Anticommuting sets for six Majorana fermions with ten couplings

The γᵢ are Hermitian, with γᵢγⱼ + γⱼγᵢ = 2δᵢⱼ, and act on 8 states, of both fermion parities. A string is a Hermitian product such as iγ₁γ₂, and squares to 1. Enclose the lowest eigenvalue E₀ of
  (a) H = −iγ₁γ₄ − iγ₂γ₆ + iγ₃γ₆ − iγ₄γ₅ − iγ₄γ₆ + γ₁γ₂γ₃γ₄ + γ₁γ₃γ₄γ₆ − γ₂γ₃γ₄γ₆ + γ₂γ₄γ₅γ₆ − γ₃γ₄γ₅γ₆
  (b) H = 4iγ₁γ₄ − 2iγ₂γ₆ − 2iγ₃γ₆ + 3iγ₄γ₅ + 3iγ₄γ₆ + 4γ₁γ₂γ₃γ₄ − 2γ₁γ₃γ₄γ₆ + 4γ₂γ₃γ₄γ₆ + γ₂γ₄γ₅γ₆ − γ₃γ₄γ₅γ₆

Bounds are rounded outwards (lower ones down, upper ones up). Percentages come from the rounded numbers as printed.

(a) Giving each term its own lowest eigenvalue, E₀ ≥ −10. These terms anticommute:
  iγ₁γ₄ with iγ₄γ₅, iγ₄γ₆, γ₂γ₃γ₄γ₆, γ₂γ₄γ₅γ₆, γ₃γ₄γ₅γ₆
  iγ₂γ₆ with iγ₃γ₆, iγ₄γ₆, γ₁γ₂γ₃γ₄, γ₁γ₃γ₄γ₆, γ₃γ₄γ₅γ₆
  iγ₃γ₆ with iγ₄γ₆, γ₁γ₂γ₃γ₄, γ₂γ₄γ₅γ₆
  iγ₄γ₅ with iγ₄γ₆, γ₁γ₂γ₃γ₄, γ₁γ₃γ₄γ₆, γ₂γ₃γ₄γ₆
  iγ₄γ₆ with γ₁γ₂γ₃γ₄
  γ₁γ₂γ₃γ₄ with γ₁γ₃γ₄γ₆, γ₂γ₃γ₄γ₆
  γ₁γ₃γ₄γ₆ with γ₂γ₃γ₄γ₆, γ₃γ₄γ₅γ₆
  γ₂γ₃γ₄γ₆ with γ₂γ₄γ₅γ₆, γ₃γ₄γ₅γ₆
  γ₂γ₄γ₅γ₆ with γ₃γ₄γ₅γ₆
A sum Σ aP of mutually anticommuting strings squares to Σ a², so it is at least −√(Σ a²). Splitting the terms into such groups,
  −iγ₁γ₄ − γ₂γ₃γ₄γ₆ + γ₂γ₄γ₅γ₆ − γ₃γ₄γ₅γ₆ ≥ −√(1 + 1 + 1 + 1) = −2
  γ₁γ₂γ₃γ₄ − iγ₂γ₆ + iγ₃γ₆ − iγ₄γ₆ ≥ −√(1 + 1 + 1 + 1) = −2
  −iγ₄γ₅ + γ₁γ₃γ₄γ₆ ≥ −√(1 + 1) = −√2
and E₀ ≥ −4 − √2 ≥ −5.4143.

Putting a = ⟨P⟩ gives Σ⟨P⟩² ≤ 1 on any such set. These inequalities can be added with weights, even where the sets overlap. The weighted sets
  6 × {iγ₂γ₆, iγ₃γ₆, iγ₄γ₆, γ₁γ₂γ₃γ₄}
  5 × {iγ₄γ₅, γ₁γ₂γ₃γ₄, γ₁γ₃γ₄γ₆, γ₂γ₃γ₄γ₆}
  6 × {iγ₁γ₄, γ₂γ₃γ₄γ₆, γ₂γ₄γ₅γ₆, γ₃γ₄γ₅γ₆}
add up to 6⟨iγ₁γ₄⟩² + 6⟨iγ₂γ₆⟩² + 6⟨iγ₃γ₆⟩² + 5⟨iγ₄γ₅⟩² + 6⟨iγ₄γ₆⟩² + 11⟨γ₁γ₂γ₃γ₄⟩² + 5⟨γ₁γ₃γ₄γ₆⟩² + 11⟨γ₂γ₃γ₄γ₆⟩² + 6⟨γ₂γ₄γ₅γ₆⟩² + 6⟨γ₃γ₄γ₅γ₆⟩² ≤ 17. By Cauchy–Schwarz, with each squared coupling divided by its coefficient in that sum,
  ⟨H⟩² ≤ 17·(1/6 + 1/6 + 1/6 + 1/5 + 1/6 + 1/11 + 1/5 + 1/11 + 1/6 + 1/6) = 1479/55,
so E₀ ≥ −5.1857.

For an upper bound, start from the uniform mixture with iγ₃γ₅ = iγ₄γ₆ = 1. With c = cos θ and s = sin θ, U = exp(iθG/2) has U†PU = cP + i·sPG if P anticommutes with G. Apply U in turn for
  G = iγ₅γ₆, c₁ = 3/5, s₁ = −4/5
  G = iγ₁γ₅, c₂ = 21/29, s₂ = 20/29
  G = iγ₂γ₃, c₃ = 4/5, s₃ = 3/5
  G = γ₁γ₂γ₃γ₆, c₄ = 4/5, s₄ = −3/5
Only products of the fixed strings have nonzero means in the starting state, so ⟨iγ₁γ₄⟩ = −s₁s₂c₄ = 64/145, ⟨iγ₂γ₆⟩ = −s₁s₃ = 12/25, ⟨iγ₃γ₆⟩ = s₁c₃ = −16/25, ⟨iγ₄γ₅⟩ = −s₁c₂ = 84/145, ⟨iγ₄γ₆⟩ = c₁c₄ = 12/25, ⟨γ₁γ₂γ₃γ₄⟩ = c₁s₄ = −9/25, ⟨γ₁γ₃γ₄γ₆⟩ = −s₂c₃c₄ = −64/145, ⟨γ₂γ₃γ₄γ₆⟩ = s₁s₂s₄ = 48/145, ⟨γ₂γ₄γ₅γ₆⟩ = −c₂s₃ = −63/145, ⟨γ₃γ₄γ₅γ₆⟩ = c₂c₃ = 84/145. This gives ⟨H⟩ = −64/145 − 12/25 − 16/25 − 84/145 − 12/25 − 9/25 − 64/145 − 48/145 − 63/145 − 84/145 = −3456/725 ≤ −4.7668.

Hence −5.1857 ≤ E₀ ≤ −4.7668, a gap of 8.8% of the trial energy's depth below the spectrum's mean (at 0). Numerically (uncertified) E₀ ≈ −5.1097, so the upper bound has 82% of the slack. In the numerical ground state the sets have Σ⟨P⟩² ≈ 1.00, 1.00, 1.00. Equality in the bound would need, among other things, ⟨iγ₁γ₄⟩ ≈ 0.55, ⟨iγ₂γ₆⟩ ≈ 0.55 and ⟨iγ₄γ₆⟩ ≈ 0.55, where that state has 0.46, 0.46 and 0.46.

(b) Term by term, E₀ ≥ −26. Grouping the terms,
  4iγ₁γ₄ + 4γ₂γ₃γ₄γ₆ + γ₂γ₄γ₅γ₆ − γ₃γ₄γ₅γ₆ ≥ −√(16 + 16 + 1 + 1) = −√34
  4γ₁γ₂γ₃γ₄ − 2iγ₂γ₆ − 2iγ₃γ₆ + 3iγ₄γ₆ ≥ −√(16 + 4 + 4 + 9) = −√33
  3iγ₄γ₅ − 2γ₁γ₃γ₄γ₆ ≥ −√(9 + 4) = −√13
and E₀ ≥ −√13 − √33 − √34 ≥ −15.1811.

The weighted sets
  2 × {iγ₁γ₄, iγ₄γ₅, iγ₄γ₆}
  5 × {iγ₂γ₆, iγ₃γ₆, iγ₄γ₆, γ₁γ₂γ₃γ₄}
  1 × {iγ₁γ₄, iγ₄γ₅, γ₂γ₃γ₄γ₆}
  5 × {iγ₄γ₅, γ₁γ₂γ₃γ₄, γ₁γ₃γ₄γ₆, γ₂γ₃γ₄γ₆}
  4 × {iγ₁γ₄, γ₂γ₃γ₄γ₆, γ₂γ₄γ₅γ₆, γ₃γ₄γ₅γ₆}
add up to 7⟨iγ₁γ₄⟩² + 5⟨iγ₂γ₆⟩² + 5⟨iγ₃γ₆⟩² + 8⟨iγ₄γ₅⟩² + 7⟨iγ₄γ₆⟩² + 10⟨γ₁γ₂γ₃γ₄⟩² + 5⟨γ₁γ₃γ₄γ₆⟩² + 10⟨γ₂γ₃γ₄γ₆⟩² + 4⟨γ₂γ₄γ₅γ₆⟩² + 4⟨γ₃γ₄γ₅γ₆⟩² ≤ 17. By Cauchy–Schwarz,
  ⟨H⟩² ≤ 17·(16/7 + 4/5 + 4/5 + 9/8 + 9/7 + 16/10 + 4/5 + 16/10 + 1/4 + 1/4) = 51391/280,
so E₀ ≥ −13.5477.

For an upper bound, start from the uniform mixture with iγ₁γ₄ = −1, iγ₂γ₆ = 1. Apply U in turn for
  G = γ₁γ₃γ₄γ₆, c₁ = 3/5, s₁ = −4/5
  G = γ₁γ₂γ₃γ₆, c₂ = 21/29, s₂ = −20/29
  G = iγ₁γ₅, c₃ = 24/25, s₃ = −7/25
Then ⟨iγ₁γ₄⟩ = −c₂c₃ = −504/725, ⟨iγ₂γ₆⟩ = c₁ = 3/5, ⟨iγ₃γ₆⟩ = ⟨γ₁γ₃γ₄γ₆⟩ = ⟨γ₃γ₄γ₅γ₆⟩ = 0, ⟨iγ₄γ₅⟩ = c₂s₃ = −147/725, ⟨iγ₄γ₆⟩ = −s₁s₂ = −16/29, ⟨γ₁γ₂γ₃γ₄⟩ = s₁c₂c₃ = −2016/3625, ⟨γ₂γ₃γ₄γ₆⟩ = s₂ = −20/29, ⟨γ₂γ₄γ₅γ₆⟩ = −c₁c₂s₃ = 441/3625. This gives ⟨H⟩ = 4·(−504/725) − 2·(3/5) + 3·(−147/725) + 3·(−16/29) + 4·(−2016/3625) + 4·(−20/29) + 441/3625 ≤ −11.1056.

Hence −13.5477 ≤ E₀ ≤ −11.1056, a gap of 22% of the trial energy's depth below the spectrum's mean (at 0). Numerically E₀ ≈ −11.9330, so the lower bound has 66% of the slack. In the ground state the sets have Σ⟨P⟩² ≈ 0.73, 0.92, 0.85, 1.00, 0.92. Equality in the bound would need, among other things, ⟨γ₁γ₃γ₄γ₆⟩ ≈ 0.50, ⟨iγ₄γ₅⟩ ≈ −0.47 and ⟨iγ₁γ₄⟩ ≈ −0.72, where that state has 0.09, −0.27 and −0.57.